A bulk donor with Weyl spin–orbit coupling

In effective atomic units, H = ½p² + 0.6σ·p − 1/r, with Pauli matrices σ. Enclose E, the lowest level with total angular momentum J = 5/2, in the 3D continuum.

Bounds are rounded outwards (lower ones down, upper ones up), and each ε up to which W ≥ 0 is proved is rounded down. Gaps and percentages come from the printed numbers.

Without the attraction, H₀ has the lowest band ½p² − √((0.6p_x)² + (0.6p_y)² + (0.6p_z)²). Its minimum is at |p| = 0.6, where the energy is E₀ = −0.6²/2 = −0.18.

Absorbing the coupling into a matrix gauge field costs at most (0.36 + 0.36 + 0.36)/2, so the diamagnetic inequality gives E ≥ −0.5 − 0.54 = −1.04. Giving 0.175p² to the attraction puts its lowest level in this sector, n = 3, at −(1/18)/0.35. Then the band of H₀ − 0.175p² starts at −0.6²/1.3 = −18/65. Together, E ≥ −0.4357. From above, the trial function r² e^(−λr) with nℓ = 3d has ⟨H⟩ = 0.5λ² − (1/3)λ, and λ = 0.33 gives E ≤ −0.0555.

To prove E ≥ ε, show that H − ε has no negative eigenvalue. For a share t of the kinetic energy, write H − ε = [t(p² + λ²)/2 − 1/r] + W. The bracket is diagonal in the Sturmians, which are Coulomb functions with the common exponent λ and ⟨1/r⟩ = 1, here times i^ℓ. Its entries are tλn − 1, with n = radial nodes + ℓ + 1, so only the first few are negative. If W ≥ 0, then W ≥ WP(PWP)⁻¹PW for any projector P (Aronszajn), and with P on a few Sturmians that leaves a finite matrix. For one function φ, with w = ⟨s, Wφ⟩ on each Sturmian s, the determinant changes sign, so that one negative eigenvalue is lifted, if ⟨φ, Wφ⟩ + Σw²/(tλn − 1) < 0. Sturmians left out of a table have w = 0.

Take t = 0.323, λ = 0.9 and ε = −0.397. Then the band of H₀ − 0.1615p² starts at −0.6²/1.354 = −180/677. That is at least ε + tλ²/2 = −0.266185, so W ≥ 0. For the single Sturmian φ with nℓ = 3d,
  Wφ = [1.8279/r − 0.008 + 0.6σ·p]φ.
The table has each operator's element between s and φ at λ = 1. By scaling, w is their sum with the weights −0.008/0.9 ≈ −0.0088889 and 0.6, plus 1.8279 for s = φ.
s (nℓ) | overlap | σ·p | w | tλn − 1 | w²/(tλn − 1)
3d | 3 | 0 | 1.801 | −0.1279 | −25.36
4d | −√6/2 | 0 | 0.01089 | 0.1628 | 7.3e-4
4f | 0 | −√42/2 | −1.944 | 0.1628 | 23.21
The last column and ⟨φ, Wφ⟩ = 1.801 add up to −0.35 < 0. That lifts the bracket's only negative entry, so E ≥ −0.397.

A mixture φ = Σ c·s does better, at t = 0.3, λ = 0.9 and ε = −0.389. Then the band of H₀ − 0.15p² starts at −0.6²/1.4 = −9/35. That covers ε + tλ²/2 = −0.2675. With ⟨X⟩ for ⟨s, Xφ⟩ at λ = 0.9,
  w = ⟨s, Wφ⟩ = 0.63·n·c − 0.016⟨1⟩ + 0.6⟨σ·p⟩.
s (nℓ) | c | ⟨1⟩ | ⟨σ·p⟩ | w | tλn − 1 | w²/(tλn − 1)
3d | 4 | 13.33 | −9.721 | 1.514 | −0.19 | −12.06
4d | 0 | −5.443 | 0 | 0.08709 | 0.08 | 0.09481
4f | 3 | 13.3333 | −12.9615 | −0.4302 | 0.08 | 2.313
5d | 0 | 0 | 2.121 | 1.273 | 0.35 | 4.630
5f | 0 | −4.714 | 0 | 0.07542 | 0.35 | 0.016
Here Σ cw = 4.765 and the last column sums to −5.006. Their total is negative, so E ≥ −0.389.

Now P takes all Sturmians with n ≤ N. The upper bound is Rayleigh–Ritz's in the same shells, with its own λ, and both are checked in interval arithmetic.
N | functions | λ | t | lower | upper | gap/binding | seconds, given λ
3 | 1 | 0.9 | 0.323 | −0.397 | −0.05 | 1.8 | 0.009
4 | 3 | 0.9 | 0.306 | −0.3843 | −0.365 | 0.098 | 0.009
5 | 5 | 0.85 | 0.317 | −0.3782 | −0.3719 | 0.032 | 0.009
7 | 9 | 0.85 | 0.314 | −0.37613 | −0.37574 | 0.0020 | 0.009
9 | 13 | 0.85 | 0.314 | −0.3759965 | −0.375976 | 1.0e-4 | 0.009
12 | 19 | 0.85 | 0.314 | −0.37599008 | −0.37598990 | 9.2e-7 | 0.01
The binding energy obeys 0.19598990 ≤ E₀ − E ≤ 0.19599008, and relative gaps use its lower end. The earlier lower bounds fall short of the best upper one by 339% (diamagnetic inequality), 30% (shared kinetic energy), 11% (one-function projection) and 6.6% (mixture).

Perturbation theory from −1/18 adds −1.26 (ℓ = 3) at second order. Its total, −1.316, is below the best lower bound by 480% of the binding energy.

At N = 9 and λ = 0.85, a small t leaves more Sturmians with tλn < 1, and a large t makes W ≥ 0 fail sooner:
t | 1/(tλ) | W ≥ 0 is proved up to ε = | lower
0.03 | 39.2 | −0.1965 | none found
0.08 | 14.7 | −0.2246 | none found
0.2 | 5.88 | −0.2973 | −0.376049
0.314 | 3.75 | −0.3759 | −0.3759965
0.62 | 1.90 | −0.6977 | −0.698

The best Ritz function's moments (uncertified), with the first trial's in brackets, are ⟨1/r⟩ ≈ 0.249 (0.110), ⟨r⟩ ≈ 4.47 (10.6) and ⟨σ·p⟩ ≈ −0.838 (0). The weights of ℓ = 2 and 3 are 0.5331 and 0.4669.

Other levels, bounded the same way:
sector | level | lower | upper | level − E ≥ | ≤
J = 1/2 | 1 | −0.89345 | −0.89343 | −0.51747 | −0.51743
J = 3/2 | 1 | −0.48448 | −0.48447 | −0.10850 | −0.10847

The sector's lowest level of H + gσ·p is concave in g, and its slope is the mean ⟨σ·p⟩. So the chords between lower bounds at ±g and E ≤ −0.37598990 enclose that mean.
g | lower at g | lower at −g | mean ≥ | ≤
0.2 | −0.56284622 | −0.22761784 | −0.94 | −0.74
0.02 | −0.39294124 | −0.35942374 | −0.848 | −0.828
0.002 | −0.37766789 | −0.37431614 | −0.8390 | −0.8368